Free energy of the spin-½ transverse-field Ising ferromagnet on the martini lattice at T = 3/2

The infinite martini lattice has sites A, B, C and D in each cell (x,y). The bonds are A–B, A–C, A–D(0,−1), B–C, B–D(−1,0), C–D and their translates, where a bare letter means cell 0. Each site has Pauli matrices X, Y, Z, and H is the sum of −XᵢXⱼ over bonds and −Zᵢ over sites. Bound f = −T ln tr e^(−H/T) per site.

Bounds are rounded outwards (lower ones down, upper ones up). Gaps and their scale Δ come from the printed numbers, and Δ is rounded up.

Cover the lattice with copies of a tile of N sites. The product of their Gibbs states gives Nf ≤ −T ln tr e^(−H_tile/T) + ⟨cut bonds⟩ (Gibbs–Bogoliubov). For a lower bound, put bonds related by H's symmetries in one class, and divide each coupling in the tile by the share of its class that the tiles keep. H is then the mean of that tiling's symmetric images, and as f is concave in H, Nf is at least the scaled tile's free energy.

The tile 1 = A, 2 = B, 3 = C, 4 = D has these levels.
even number of ↓: −5.309, −2.371, −1.153, 0, 0.628, 1.489, 2, 4.717
odd number of ↓: the characteristic polynomial has the factor E⁵ + 4E⁴ − 16E³ − 56E² + 16E + 64, and the levels are −4.911, −2.741, 1 − √5, −1.163, 1.100, 2, 1 + √5, 3.715
With them unrounded, the trace is e^(3.54) + e^(3.27) + e^(1.83) + e^(1.58) + e^(0.82) + … ≈ 81.83, and the cut bonds average zero, so f ≤ −1.6517. Scaling 3–4 by 3 makes the trace e^(4.58) + e^(4.45) + e^(2.36) + e^(2.31) + e^(1.74) + … ≈ 219.3, so f ≥ −2.0215.

These are the bounds from the most compact tiles found, with times that leave out that search.
N | bonds kept | f ≥ | f ≤ | time
4 | 4 of 6 | −2.0215 | −1.6517 | 0.01 s
8 | 9 of 12 | −1.9282 | −1.6838 | 0.03 s

Now order the sites by y, then x, then letter. Give each a shield, a few earlier sites, and let h be its bonds to earlier sites plus its field. By strong subadditivity, f is at least the mean over sites of ⟨h⟩ − T[S(site and shield) − S(shield)]. Each term alone is at least −T ln λmax(R), where R is e^(−h/T) traced over the site.
A has the earlier neighbour D(0,−1), and R = 2.957. Its shield then grows by D(−1,0), D(1,−1), D(2,−1).
B has the earlier neighbours A, D(−1,0), and R has eigenvalues 2.461 (×2), 4.665 (×2). Its shield then grows by D(1,−1), D(2,−1).
C has the earlier neighbours B, A, and R has eigenvalues 2.461 (×2), 4.665 (×2). Its shield then grows by D(1,−1), D(−1,0).
D has the earlier neighbour C, and R = 2.957. Its shield then grows by D(1,−1), D(−1,0), D(2,−1).
So −(3/8) ln(2.957 × 4.665 × 4.665 × 2.957) gives f ≥ −1.97. The Markov entropy decomposition instead minimizes that mean over density matrices that agree wherever their images under H's symmetries overlap, with shields grown to k sites. Its gap to the best tiling's f ≤ −1.6838 is given relative to Δ = 0.754, the most that the best lower bound lets f lie below −T ln 2.
k | unknown averages | f ≥ | gap/Δ | time
1 | 21 | −1.8597 | 23% | 0.2 s
2 | 41 | −1.8174 | 18% | 0.2 s
3 | 137 | −1.7985 | 15% | 0.3 s
4 | 731 | −1.7930 | 14% | 2 s

These are some uncertified averages in the density matrices that attain those bounds, with a dash where none of them holds the sites.
average | k = 1 | k = 2 | k = 4
⟨XX⟩ on A, B | 0.688 | 0.701 | 0.683
⟨XX⟩ on A, D(0,−1) | 0.648 | 0.609 | 0.558
⟨Z⟩ on A | 0.378 | 0.378 | 0.389
⟨Z⟩ on D | 0.396 | 0.401 | 0.419
⟨XX⟩ on A, D(−1,0) | 0.838 | 0.536 | 0.442
⟨XX⟩ on D(0,−1), D(−1,0) | – | 0.587 | 0.337
⟨XX⟩ on C, D(1,−1) | – | 0.853 | 0.343

For comparison, the high-temperature series −T ln 2 − (5/4)T⁻¹ − (1/4)T⁻² + (17/24)T⁻³ is no bound. It is set beside the bounds on f here.
T | k = 3 ≥ | tiles ≤ | series
6 | −4.371 | −4.340 | −4.371
3 | −2.496 | −2.437 | −2.498
3/2 | −1.799 | −1.683 | −1.774
3/4 | −1.676 | −1.467 | −0.952
3/8 | −1.672 | −1.412 | 8.061